How low can the energy of BCl₃ go?

56 nonrelativistic electrons move in the continuum among 4 fixed point nuclei: three of charge 17 and one of charge 5. All Coulomb terms are included. E is the infimum of the ground-state energy, in hartrees, over all positions of the nuclei. Bound it by hand.

Final and intermediate bounds are rounded outwards (lower ones down, upper ones up) unless marked ≈, with the constant K rounded down. Gaps come from the printed bounds.

1. The united atom. Drop every repulsion, and give a nucleus of charge Z the share Z/56 of the kinetic energy. The Hamiltonian becomes an average of bare atoms of charge 56, whose shells fill as 2, 8, 18, 28:
E ≥ −1568·(2 + 8/4 + 18/9 + 28/16) = −12152.

2. The nearest nucleus. The potential is linear in each nuclear charge, so at worst each is 0 or 17. By Baxter's inequality the whole potential energy is at least −Σ 35/dᵢ, where dᵢ is electron i's distance from the nearest nucleus. The kinetic energy at density ρ is at least K∫ρ^(5/3) (Lieb–Thirring), with K = 2.23 (Frank, Hundertmark, Jex and Nam), and Kρ^(5/3) − Wρ ≥ −cW₊^(5/2) with c = 0.4(0.6/K)^(3/2). Here c ≤ 0.0559. For W = 35/d − 35/0.34, ∫W₊^(5/2) ≤ 4·(5π²/4)·35^(5/2)·√0.34 ≤ 208600, so
E ≥ −0.0559·208600 − 56·35/0.34 ≥ −17426.

3. Teller's theorem. By Lieb and Oxford, Σ 1/rᵢⱼ averages at least the Hartree energy D less 1.68∫ρ^(4/3). Since 1.68ρ^(4/3) ≤ 0.2ρ^(5/3) + 0.84²ρ/0.2, that costs 0.84²·56/0.2 ≤ 197.6 and leaves K = 2.03, with c ≤ 0.0643. What remains is a Thomas–Fermi functional, in which atoms never bind, so each nucleus can be treated alone. The tangent to D at a cloud that screens Z/r to W = Z/(r(1 + ar)²) costs 0.4Z²a, and ∫W^(5/2) = (35π²/32)Z^(5/2)/√a.
Cl, with a = 2.3: 0.4·17²·2.3 + 0.0643·(35π²/32)·17^(5/2)/√2.3 ≤ 811.3
B, with a = 1.6: 0.4·5²·1.6 + 0.0643·(35π²/32)·5^(5/2)/√1.6 ≤ 46.68
So E ≥ −3·811.3 − 46.68 − 197.6 ≥ −2679.

4. Separate atoms as the trial state. For this bound, take the fillings 1s² 2p⁶ 2s² 3d⁷ and 1s² 2p³, which needn't be the atom's own. Average over determinants and drop exchange. By Newton's theorem each pair repels by at most ⟨1/r⟩ of its later member, so each subshell sees a point charge Z* and can be hydrogenic. Within a nodeless one there is a further factor 1 − C(4n, 2n)/16ⁿ, at most 5/8 for 1s, 0.73 for 2p and 0.78 for 3d. Some combination of hydrogenic 1s and 2s is orthogonal to the 1s already chosen, and serves as 2s with energy at most −Z*²/8.
Cl 1s²: Z* = 17 − 5/16 = 16.6875, energy −2·16.6875²/2 ≤ −278.4
Cl 2p⁶: Z* = 17 − 2 − 2.5·0.73 = 13.175, energy −6·13.175²/8 ≤ −130.1
Cl 2s²: Z* = 17 − 8 − 0.5 = 8.5, energy −2·8.5²/8 ≤ −18.0
Cl 3d⁷: Z* = 17 − 10 − 3·0.78 = 4.66, energy −7·4.66²/18 ≤ −8.4
B 1s²: Z* = 5 − 5/16 = 4.6875, energy −2·4.6875²/2 ≤ −21.97
B 2p³: Z* = 5 − 2 − 0.73 = 2.27, energy −3·2.27²/8 ≤ −1.93
Adding the atoms, E ≤ −3·434.9 − 23.9 ≤ −1328.

Result: −2679 ≤ E ≤ −1328. Relative to the trial state's total binding, 1328, the gaps are 815% (united atom), 1212% (Baxter and Lieb–Thirring) and 102% (Teller). Step 1 isn't extensive: for 2 copies of BCl₃ the united atom gives −6272·(2 + 8/4 + 18/9 + 32/16 + 50/25 + 2/36) ≈ −63070, below step 2's −34852.